BC₃²²⁺ as an irregular cluster: a lower bound from the local energy of a combination of Slater functions

An electron moves around these fixed nuclei, with positions (x, y, z) in bohr:
  1: charge 5 at (−0.07, 0.13, −0.03)
  2: charge 6 at (−0.11, −0.05, 0.05)
  3: charge 6 at (0.01, −0.07, −0.06)
  4: charge 6 at (0.13, 0.03, 0.04)
E is the ground-state energy. In atomic units, without the constant repulsion between the nuclei, H = −∇²/2 + V, where V is the sum over the nuclei of −(charge)/(distance from the nucleus). Write Δ for ∇².
A variational calculation with many Gaussians gives E ≈ −109.9 (computed). The task is to prove a lower bound without a basis set.

Terms that are alike share a coefficient, and are written as sums:
  Σ is over all the nuclei
  Σ_A is over nucleus 1
  Σ_B is over nucleus 2
  Σ_D is over nucleus 4
  Σ_K is over the pair (2, 3), 0.16 apart
  Σ_L is over the pair (1, 2), 0.20 apart
  Σ_N is over the pair (3, 4), 0.19 apart
  Σ_O is over the pair (1, 4), 0.23 apart
  Σ_P is over the pair (2, 4), 0.25 apart
  Σ_T is over the triple (1, 2, 3)
  Σ_U is over the triple (2, 3, 4)
Inside a sum, a, b and d are the electron's distances from the first, second and third nucleus. So |∇a| = 1 and Δa = 2/a, and c = ∇a·∇b is the cosine of the angle between the directions to the two nuclei. Also r² = x² + y² + z².

For a positive function P, which may have cusps but no kink across a surface, the local energy of φ = P is
  W = Hφ/φ = V − ΔP/(2P).
For any state ψ, integration by parts gives ⟨ψ|H − W|ψ⟩ = ∫|∇ψ − ψ∇φ/φ|²/2 ≥ 0, so E ≥ inf W (Barta's inequality). If P is a linear combination of fixed functions, W ≥ a given bound is one linear constraint on the coefficients for each point, so the best bound comes from linear programs, and needs no integrals. Only a few constraints are active. Adding a multiple of f to P changes W at the rate ((V − W)f − Δf/2)/P. The sum of these rates, weighted by the active constraints' Lagrange multipliers, is the rate at which the best bound starts to change, so it gives the coefficient's sign. The exception is an f that outgrows P far away, as a negative coefficient would then make P negative. Limits are for ε → 0⁺. Where W diverges, the constraint is that its leading coefficient is not negative, and the rates are those of that coefficient. The rates use the printed coefficients. Multipliers and optimized values are only computed. The multipliers add up to 1, apart from those where W diverges, and negligible ones are left out. “Proved” means that P > 0 and W ≥ the bound were verified for all configurations by interval arithmetic on boxes, with 1/r as a coordinate far away, and with each pole bounded through its coefficient. Proved bounds are rounded down, and the gaps and their percentages come from the bounds and E as printed.

Far away, W tends to −k²/2 if P falls off as exp(−kr), so the bound can only approach E if k ≤ √(−2E) ≈ 14.8. Start with equal orbitals on all the nuclei, P = Σ(exp(−13a)). At a nucleus, W has a pole with coefficient 13/P minus the charge. For one nucleus of each kind:
  nucleus 1: P ≈ 1.180, coefficient 6.017
  nucleus 2: P ≈ 1.229, coefficient 4.578
  nucleus 3: P ≈ 1.267, coefficient 4.260
  nucleus 4: P ≈ 1.174, coefficient 5.073
No pole is negative, and E ≥ −162 is proved, which leaves a gap of 52 to the computed E. W is lowest at (−0.01, 0.01, 0.01), 0.11 from nucleus 3, which is constraint (1).

Each new term comes from a scan of simple ones, with exponents and constants sized from the variational calculation. Every candidate in turn is added, with all the coefficients roughly optimized, and is set aside if that fails or makes them very large. One of the rest is picked by how close its bound comes to the computed E, with a penalty for a long formula. The other candidates shown are sampled afterwards, favouring those that gain, but leaving out any that beat it or nearly tie. Pairs of the candidates shown are tried too, though some may be skipped. A pair is kept only if it looks clearly better than those tried that include the term picked and have no tiny coefficient. The search also tries dropping a term that it added earlier. These tries are reported only when they are adopted.

Round 1. About 200 candidates are tried for a term βf, including these:
  f = Σ_L(exp(−13b)/(0.1 + a)), Δf = Σ_L((−26/(b(0.1 + a)) + 169/(0.1 + a) − 2/(a(0.1 + a)²) + 26c/(0.1 + a)² + 2/(0.1 + a)³) exp(−13b)).
  f = exp(−20√(0.02 + r²)), Δf = (400r²/(0.02 + r²) + 20r²/((0.02 + r²)√(0.02 + r²)) − 60/√(0.02 + r²)) exp(−20√(0.02 + r²)).
  f = z exp(−20√(0.05 + r²)), Δf = (400r²z/(0.05 + r²) + 20r²z/((0.05 + r²)√(0.05 + r²)) − 100z/√(0.05 + r²)) exp(−20√(0.05 + r²)).
  f = Σ_P((a² − b²) exp(−20a)), Δf = Σ_P((−120a + 40b²/a + 400a² − 400b² + 80bc) exp(−20a)).
  f = exp(−20√(0.05 + r²)), Δf = (400r²/(0.05 + r²) + 20r²/((0.05 + r²)√(0.05 + r²)) − 60/√(0.05 + r²)) exp(−20√(0.05 + r²)).
  f = Σ_K(b² exp(−13a)), Δf = Σ_K((6 − 26b²/a + 169b² − 52bc) exp(−13a)). It outgrows P far away, so β ≥ 0.
With all the coefficients optimized again:
  f | rate at (1) | best β | bound
  Σ_L(exp(−13b)/(0.1 + a)) | 25 | 0.063 | −161
  exp(−20√(0.02 + r²)) | 14 | 11 | −132
  z exp(−20√(0.05 + r²)) | 0.030 | no gain (meaning under about 1% of what is left to gain)
  Σ_P((a² − b²) exp(−20a)) | 1.1 | 6.1 | −157
  exp(−20√(0.05 + r²)) | 1.7 | 81 | −127
  Σ_K(b² exp(−13a)) | −0.79 | no gain
Keep exp(−20√(0.05 + r²)), so that P = Σ(exp(−13a)) + β exp(−20√(0.05 + r²)).
With β = 80, E ≥ −126.9 is proved, which leaves a gap of 17.
At the optimum, the active constraint is:
  (1) (−0.075, −0.052, 0.007), 0.055 from nucleus 2: multiplier 1

Round 2. About 200 candidates are tried for a term γf, including these:
  f = Σ_B(a² exp(−40a)), Δf = Σ_B((6 − 240a + 1600a²) exp(−40a)).
  f = Σ_B(a exp(−13a)), Δf = Σ_B((2/a − 52 + 169a) exp(−13a)). It outgrows P far away, so γ ≥ 0.
  f = Σ_O(exp(−13b)/(0.5 + a)), Δf = Σ_O((−26/(b(0.5 + a)) + 169/(0.5 + a) − 2/(a(0.5 + a)²) + 26c/(0.5 + a)² + 2/(0.5 + a)³) exp(−13b)).
  f = Σ_T(exp(−4.4a − 4.4b − 4.4d)).
  f = Σ_D(a exp(−13a)), Δf = Σ_D((2/a − 52 + 169a) exp(−13a)). It outgrows P far away, so γ ≥ 0.
  f = Σ_A(exp(−13a)), Δf = Σ_A((169 − 26/a) exp(−13a)).
With all the coefficients optimized again:
  f | rate at (1) | best γ | bound
  Σ_B(a² exp(−40a)) | 0.066 | 54 | −124.5
  Σ_B(a exp(−13a)) | −0.55 | no gain
  Σ_O(exp(−13b)/(0.5 + a)) | −6.2 | −0.17 | −125.9
  Σ_T(exp(−4.4a − 4.4b − 4.4d)) | 6.5 | 1.1 | −121.4
  Σ_D(a exp(−13a)) | −0.63 | no gain
  Σ_A(exp(−13a)) | −6.2 | −0.49 | −124.6
Keep Σ_T(exp(−4.4a − 4.4b − 4.4d)), so that P = Σ(exp(−13a)) + β exp(−20√(0.05 + r²)) + γ Σ_T(exp(−4.4a − 4.4b − 4.4d)).
With γ = 1.1 and β = 66, E ≥ −121.4 is proved, which leaves a gap of 12.
At the optimum, the active constraints are:
  (1) (0, 0.1, 0.3), 0.30 from nucleus 4: multiplier 0.44
  (2) (0.09, 0, 0), 0.064 from nucleus 4: multiplier 0.38
  (3) (−0.06, −0.07, 0), 0.073 from nucleus 2: multiplier 0.18

Round 3. About 200 candidates are tried for a term δf, including these:
  f = Σ_N((a − b)² exp(−6.5a − 6.5b)), Δf = Σ_N((4(a − b)/a − 13(a − b)²/a − 4(a − b)/b − 13(a − b)²/b + 4(1 − c) + 84.5(1 + c)(a − b)²) exp(−6.5a − 6.5b)).
  f = y exp(−13√(0.02 + r²))/(0.02 + r²), Δf = (−65y/((0.02 + r²)√(0.02 + r²)) − 10y/(0.02 + r²)² + 169r²y/(0.02 + r²)² + 65r²y/((0.02 + r²)²√(0.02 + r²)) + 8r²y/(0.02 + r²)³) exp(−13√(0.02 + r²)).
  f = Σ_U(exp(−4.4a − 4.4b − 4.4d)).
  f = Σ_K((b² − a²) exp(−20b)), Δf = Σ_K((40a²/b − 120b − 400a² + 80ac + 400b²) exp(−20b)).
  f = Σ_N(exp(−2.6a − 10.4b)), Δf = Σ_N((−5.2/a − 20.8/b + 6.76(17 + 8c)) exp(−2.6a − 10.4b)).
With all the coefficients optimized again:
  f | rates at (1), (2), (3) | weighted sum | best δ | bound
  Σ_N((a − b)² exp(−6.5a − 6.5b)) | 0.0067, −0.60, −0.0011 | −0.23 | −5.3 | −120.6
  y exp(−13√(0.02 + r²))/(0.02 + r²) | 1.1, 0, −29 | −4.7 | −0.079 | −121.1
  Σ_U(exp(−4.4a − 4.4b − 4.4d)) | 1.9, 4.9, 4.2 | 3.5 | 1.5 | −118.6
  Σ_K((b² − a²) exp(−20b)) | −0.0057, 0.17, 0.64 | 0.18 | 3.1 | −121.0
  Σ_N(exp(−2.6a − 10.4b)) | 2.0, 21, −3.9 | 8.2 | 0.27 | −119.8
Keep Σ_U(exp(−4.4a − 4.4b − 4.4d)), so that P = Σ(exp(−13a)) + β exp(−20√(0.05 + r²)) + γ Σ_T(exp(−4.4a − 4.4b − 4.4d)) + δ Σ_U(exp(−4.4a − 4.4b − 4.4d)).
With δ = 2, γ = 1 and β = 60, E ≥ −118.8 is proved, which leaves a gap of 8.9.
At the optimum, the active constraints are:
  (1) (0.09, 0.18, −0.01), 0.16 from nucleus 4: multiplier 0.62
  (2) (0.14, 0.16, −0.15), 0.23 from nucleus 4: multiplier 0.35
  (3) (−0.14, 0.04, 0.01), 0.10 from nucleus 2: multiplier 0.03

Round 4. So far k = 13. Try other values in P = Σ(exp(−ka)) + β exp(−20√(0.05 + r²)) + γ Σ_T(exp(−ka/3 − kb/3 − kd/3)) + δ Σ_U(exp(−ka/3 − kb/3 − kd/3)), with k/3 rounded up to two digits, optimizing the coefficients for each:
  k = 10: −140.4
  k = 11: −127.4
  k = 12: −119.3
  k = 13: −118.6
  k = 14: −124.8
So k stays at 13.

Round 5. About 200 candidates are tried for a term ηf, including these:
  f = z² exp(−20√(0.02 + r²)), Δf = (2 + 400r²z²/(0.02 + r²) + 20r²z²/((0.02 + r²)√(0.02 + r²)) − 140z²/√(0.02 + r²)) exp(−20√(0.02 + r²)).
  f = y exp(−13√(0.05 + r²))/(0.05 + r²), Δf = (−65y/((0.05 + r²)√(0.05 + r²)) − 10y/(0.05 + r²)² + 169r²y/(0.05 + r²)² + 65r²y/((0.05 + r²)²√(0.05 + r²)) + 8r²y/(0.05 + r²)³) exp(−13√(0.05 + r²)).
  f = Σ_N((b² − a²) exp(−20b)), Δf = Σ_N((40a²/b − 120b − 400a² + 80ac + 400b²) exp(−20b)).
  f = Σ_B(a exp(−13a)). It outgrows P far away, so η ≥ 0.
  f = Σ_K(a² exp(−13b)), Δf = Σ_K((6 − 26a²/b + 169a² − 52ac) exp(−13b)). It outgrows P far away, so η ≥ 0.
  f = Σ_L(exp(−2.6a − 10.4b)), Δf = Σ_L((−5.2/a − 20.8/b + 6.76(17 + 8c)) exp(−2.6a − 10.4b)).
With all the coefficients optimized again:
  f | rates at (1), (2), (3) | weighted sum | best η | bound
  z² exp(−20√(0.02 + r²)) | −0.013, 0.011, −0.014 | −0.0046 | no gain
  y exp(−13√(0.05 + r²))/(0.05 + r²) | 5.0, 3.2, 1.2 | 4.3 | 1.1 | −116.1
  Σ_N((b² − a²) exp(−20b)) | 0.12, 0.11, −0.0016 | 0.11 | 5.8 | −118.0
  Σ_B(a exp(−13a)) | −0.0083, 0.12, 0.92 | 0.064 | 2.1 | −118.5
  Σ_K(a² exp(−13b)) | 0.080, 0.62, −0.13 | 0.26 | 4.2 | −118.4
  Σ_L(exp(−2.6a − 10.4b)) | −0.95, −0.35, 10 | −0.41 | no gain
Keep y exp(−13√(0.05 + r²))/(0.05 + r²), so that P = Σ(exp(−13a)) + β exp(−20√(0.05 + r²)) + γ Σ_T(exp(−4.4a − 4.4b − 4.4d)) + δ Σ_U(exp(−4.4a − 4.4b − 4.4d)) + ηy exp(−13√(0.05 + r²))/(0.05 + r²).
With η = 1, δ = 5, γ = 2.6 and β = 50, E ≥ −116.4 is proved, which leaves a gap of 6.5.

In all, P = Σ(exp(−13a)) + 50 exp(−20√(0.05 + r²)) + 2.6 Σ_T(exp(−4.4a − 4.4b − 4.4d)) + 5 Σ_U(exp(−4.4a − 4.4b − 4.4d)) + y exp(−13√(0.05 + r²))/(0.05 + r²)
gives E ≥ −116.4. The gap is 5.9% of the binding energy, −E.